Freezing one spin at a time: a lower bound for a 12-site piece of the triangular lattice in the Hubbard model

The sites, with one orbital each, lie on a triangular grid:

 1   2   3   4   5
   6       7   8   9  10
                    11  12

The 18 nearest-neighbour bonds are 1–2–3–4–5, 7–8–9–10–11–12, 1–6, 2–6, 3–7, 4–7, 4–8, 5–8, 5–9, 9–11 and 10–12. The Hamiltonian is H = −Σ tᵢⱼhᵢⱼ + U Σ nᵢ↑nᵢ↓, where hᵢⱼ = Σσ (c†ᵢσ cⱼσ + h.c.) hops along a bond. The hopping tᵢⱼ is 0.5 on 10–11, and 1 on the other bonds, with U = 1.

We bound E₀, the lowest energy of this finite lattice model with 12 electrons, from below using only 12×12 matrices.

Bounds are rounded outwards (lower ones down, upper ones up), unless marked “about”. Gaps and percentages come from the printed numbers.

The one-electron levels are −3.313, −2.342, −2.020, −0.996, 0.210, 0.386, 0.500, 1, 1.047, 1.527, 1.790 and 2.211, so 12 free electrons close a shell below a gap of 0.114. Minimizing the one-body part and the interaction separately gives about −16.15. From above, the best determinant found, which breaks spin symmetry with |n↑ − n↓| up to 0.54, gives −13.163 and a Lanczos vector of spin 0 over 853,776 determinants gives E₀ ≤ −13.324, a correlation energy of 0.161.

Every multiplet has a state with six electrons of each spin. Write H = H↑ + H↓, where H↑ has the up spins' one-body terms and half of the interaction. The down electrons don't move in H↑ (a Falicov–Kimball model), so its minimum is found by freezing them on six sites, raising those by 0.5, and filling the lowest six levels. H↓ has the same minimum. There are 924 patterns, in 490 symmetry classes, and all were bounded in interval arithmetic in 0.02 s. These are the lowest eight and the highest two. A bond is cut if just one of its ends holds a frozen electron.

frozen on | equivalent patterns | bonds cut | moving electrons there | energy ≥
{1, 4, 6, 8, 10, 11} | 1 | 12 | 2.04 | −6.9858
{1, 2, 4, 8, 10, 11} | 2 | 13 | 2.01 | −6.9790
{1, 2, 4, 6, 10, 11} | 1 | 9 | 2.07 | −6.9764
{1, 2, 6, 8, 10, 11} | 1 | 9 | 2.11 | −6.9647
{1, 4, 6, 7, 10, 11} | 1 | 11 | 2.14 | −6.9146
{1, 2, 4, 6, 8, 10} | 2 | 10 | 2.17 | −6.9108
{1, 2, 4, 7, 10, 11} | 2 | 12 | 2.11 | −6.9104
{1, 5, 6, 8, 10, 11} | 1 | 11 | 2.17 | −6.9092
{2, 3, 5, 7, 10, 12} | 2 | 11 | 2.97 | −6.4935
{3, 5, 7, 9, 10, 12} | 2 | 10 | 2.97 | −6.4520

With {1, 4, 6, 8, 10, 11} frozen, the filled levels are −3.084, −2.134, −1.718, −0.871, 0.336 and 0.485, and the next is 1.000. Before rounding, the filled levels add up to the table's first energy, so E₀ ≥ 2×(−6.9858) = −13.9716. That closes 77% of the distance from −16.15 to the upper bound and leaves 402% of the correlation energy.

Nothing yet makes the frozen and the moving electrons share one density, as the two spins do at Sᶻ = 0 in any multiplet. Adding Σ wᵢ(nᵢ↑ − nᵢ↓) to H↑ and subtracting it from H↓ leaves H unchanged, and keeps the halves mirror images. A moving electron now pays wᵢ and a frozen one −wᵢ. The table gives mean densities per spin and site for the pattern above, each rounded on its own, and tuned values of w, with w₁ = 0.

equivalent sites | frozen | moving | trial state | w
1, 6 | 1 | 0.38 | 0.42 | 0
2 | 0 | 0.51 | 0.50 | 0.05
3 | 0 | 0.68 | 0.60 | 0.11
4 | 1 | 0.37 | 0.42 | 0.01
5 | 0 | 0.68 | 0.50 | 0.07
7 | 0 | 0.67 | 0.52 | 0.07
8 | 1 | 0.37 | 0.44 | 0.02
9 | 0 | 0.67 | 0.55 | 0.09
10, 11 | 1 | 0.27 | 0.54 | 0.05
12 | 0 | 0.74 | 0.55 | 0.1

lowest patterns now | bonds cut | filled levels' sum ≥ | Σw over the pattern | energy ≥
{1, 2, 4, 8, 10, 11} | 13 | −6.6139 | 0.18 | −6.7939
{1, 3, 4, 8, 10, 11} | 13 | −6.5507 | 0.24 | −6.7907
{1, 2, 3, 8, 10, 11} | 12 | −6.5100 | 0.28 | −6.7900
{1, 2, 5, 8, 10, 11} | 12 | −6.5485 | 0.24 | −6.7885
{1, 3, 8, 9, 10, 11} | 11 | −6.4684 | 0.32 | −6.7884
{1, 3, 5, 8, 10, 11} | 14 | −6.4878 | 0.3 | −6.7878

So E₀ ≥ 2×(−6.7939) = −13.5878, and the gap shrinks by 59%, to 164% of the correlation energy. For other U and electron numbers N the same steps give:

U | N | a lowest pattern at w = 0 | bonds cut | E₀ ≥ | with tuned w | E₀ ≤ (determinant)
−4 | 12 | {1, 3, 5, 7, 9, 12} | 13 | −33.252 | −32.879 | −30.589
0.5 | 12 | {1, 4, 6, 8, 10, 11} | 12 | −15.026 | −14.780 | −14.593
2 | 12 | {1, 2, 4, 8, 10, 11} | 13 | −12.112 | −11.603 | −10.365
4 | 12 | {1, 2, 4, 8, 10, 11} | 13 | −9.252 | −8.850 | −6.306
8 | 12 | {1, 2, 4, 8, 10, 11} | 13 | −5.883 | −5.811 | −3.397
16 | 12 | {1, 2, 4, 7, 9, 12} | 14 | −3.303 | −3.303 | −1.737
1 | 6 | {3, 5, 12} | 8 | −14.860 | −14.666 | −14.572
1 | 8 | {1, 4, 10, 11} | 10 | −16.231 | −16.159 | −15.997
1 | 10 | {1, 4, 5, 10, 11} | 11 | −15.416 | −15.106 | −14.752
1 | 14 | {1, 2, 4, 5, 6, 8, 9} | 6 | −11.862 | −11.266 | −10.880
1 | 16 | {2, 3, 4, 5, 7, 8, 9, 12} | 6 | −8.616 | −8.185 | −7.907
1 | 18 | {2, 3, 4, 5, 7, 8, 9, 10, 12} | 5 | −4.862 | −4.320 | −4.139